Six spin-polarized electrons on Haldane's sphere at 2l = 11 with Coulomb repulsion in graphene's n = 1 level

N = 6 spin-polarized electrons share the 12 orbitals of one Landau level on a sphere, a finite shell with l = 11/2. That is one flux quantum above the value 2l = 2 N − 2 of the composite-fermion liquid ν = 1/2 state. With n_m the number of pairs of angular momentum 2l − m (m odd), and Haldane's pseudopotentials V_m as coefficients,
H = 0.5896 n₁ + 0.3697 n₃ + 0.2977 n₅ + 0.2661 n₇ + 0.2506 n₉ + 0.2447 n₁₁.
These are the rounded values for 1/r (in units of e²/εℓ) in graphene's n = 1 level (equal parts of n = 0 and n = 1), with r the chord in magnetic lengths ℓ and radius √5. There is no neutralizing background. Bound the ground-state energy E.

Bounds are rounded outwards (lower ones down, upper ones up), and the certificate's constant down. Gaps come from the printed numbers, and the shares of the excess are rounded to sum to 100%.

The 6 numbers n_m ≥ 0 sum to 15. Spread evenly over the pair states they give 6.00664, the mean energy of all 924 states. The occupations 011100001110 of the L_z orbitals give E ≤ 5.61586. An unrestricted determinant (80 ms) gives E ≤ 5.56878. The best vector in 58 occupation states (20 ms) gives E ≤ 5.35816. Gaps to the best upper bound are given as shares of the 0.64848 gained below that mean.

Minimizing ⟨H⟩ over mean n_m, under conditions that every state obeys, bounds E from below. The rank-k density multipole has the square G_k = 6 + 2 Σ R_k(m) n_m ≥ 0, where the 6j symbol in R_k(m) = 12(−1)^m{11/2 11/2 11−m; 11/2 11/2 k} makes it a polynomial in x = (11 − m)(12 − m)/71.5 − 1: R₁ = x, R₂ = (429 x² + 6 x − 143)/280.
With G₁ alone, the minimum 5.01270 has n₃ = 7.6 and n₅ = 7.4, where R₁ ≈ 0.007, −0.413 and G₁ = 0. Dually, with rounded multipliers, every V_m ≥ 0.3685 + 0.1716 R₁, and Σ R_k n_m ≥ −3, so E ≥ 15·0.3685 − 3·0.1716 ≥ 5.01270.
With G₁ and G₂ alone, the minimum 5.16008 has n₃ = 143/12 and n₁₁ = 37/12, where R₂ ≈ −0.510, 1.000 and G₁ = G₂ = 0. Dually, again with rounded multipliers, every V_m ≥ 0.3951 + 0.2032 R₁ + 0.0527 R₂, so E ≥ 15·0.3951 − 3·0.2559 ≥ 5.15880.
With G₁, …, G₃ alone, the minimum 5.18210 has n₁ ≈ 0.207, n₃ ≈ 11.42, n₉ = 2.1875 and n₁₁ = 1.1875, where R₃ ≈ −0.429, −0.049, −0.532, −1.000 and G₁ = G₂ = G₃ = 0.
With G₁, …, G₈ alone, the minimum 5.24132 has n₁ ≈ 0.887, n₃ ≈ 9.04, n₅ ≈ 2.34, n₉ ≈ 1.92 and n₁₁ ≈ 0.817, where R₈ ≈ −0.016, −0.241, −0.275, −0.510, 1.000 and G₁ = G₂ = G₇ = G₈ = 0.
Each row gives the bound, and the multipole that its minimum violates most, both from unrounded n_m.
conditions | E ≥ | gap | worst multipole | time
G_k, k ≤ 1 | 5.01270 | 53% | G₂ = −5.6 | <1 ms
G_k, k ≤ 2 | 5.16008 | 31% | G₇ = −9.6 | <1 ms
G_k, k ≤ 3 | 5.18210 | 27% | G₇ = −3.5 | <1 ms
G_k, k ≤ 4 | 5.18210 | 27% | G₇ = −3.5 | <1 ms
G_k, k ≤ 5 | 5.18210 | 27% | G₇ = −3.5 | <1 ms
G_k, k ≤ 6 | 5.18210 | 27% | G₇ = −3.5 | 1 ms
G_k, k ≤ 8 | 5.24132 | 18% | all ≥ 0 | 1 ms
Onsager's choice, subtracting the potential's own multipole expansion, gives 5.16439 (gap 30%).

A rounded certificate for the full linear program subtracts
0.1448 G₁ + 0.0489 G₂ + 0.0203 G₇ + 0.0176 G₈
from H, leaving the constant −1.3896000 and pair energies ≥ 0.4419000. So E ≥ 15·0.4419000 − 1.3896000 ≥ 5.23890. The best trial state's excess of 0.11926 over that sits, by unrounded values, in G₂ (60%), G₈ (19%), G₇ (15%) and n₇ (4%), with the other 2% in smaller terms. The unrounded certificate, which isn't printed, proves the stronger 5.24132.

For cubic O, O†O + OO† has no three-body part, so it constrains the n_m too. Its positivity for O = a†a†a† (T1: 12 blocks up to 2×2, 30 ms) gives 5.35192 (gap 0.96%). Adding O = a†a†a (T2: 16 blocks up to 6×6, 60 ms) gives 5.35781 (gap 0.054%). In all, 5.35781 ≤ E ≤ 5.35816, with the lower bound from the run with T2, whose own certificate isn't printed.

The mean n_m at each optimum, and the structure factor from all the unrounded n_m (uncertified):
m | x | spread evenly | linear program | + T1, T2 | best trial
1 | 0.54 | 4.77 | 0.89 | 1.74 | 1.74
3 | 0.01 | 3.86 | 9.04 | 7.43 | 7.43
5 | −0.41 | 2.95 | 2.34 | 2.38 | 2.37
7 | −0.72 | 2.05 | 0 | 1.07 | 1.08
9 | −0.92 | 1.14 | 1.92 | 1.78 | 1.78
11 | −1.00 | 0.23 | 0.82 | 0.61 | 0.60
G_k/6 for k = 1, …, 11, linear program: 0, 0, 0.47, 2.43, 0.87, 0.42, 0, 0, 0.43, 1.06, 0.32.
+ T1, T2: 0.00, 0.24, 0.53, 1.84, 0.90, 0.44, 0.15, 0.21, 0.50, 0.83, 0.35.
Best trial: 0.00, 0.24, 0.54, 1.83, 0.90, 0.43, 0.15, 0.22, 0.51, 0.82, 0.35.

Adding ⟨H⟩ ≤ 5.35823 (just above the upper bound) and extremizing each quantity proves that every ground state has 1.73 ≤ ⟨n₁⟩ ≤ 1.75, 7.41 ≤ ⟨n₃⟩ ≤ 7.44, 10.92 ≤ ⟨G₄⟩ ≤ 11.19 and G₁ ≤ 0.0104. As L(L + 1) = 35.75 G₁, its angular momentum is L = 0, out of a possible 18.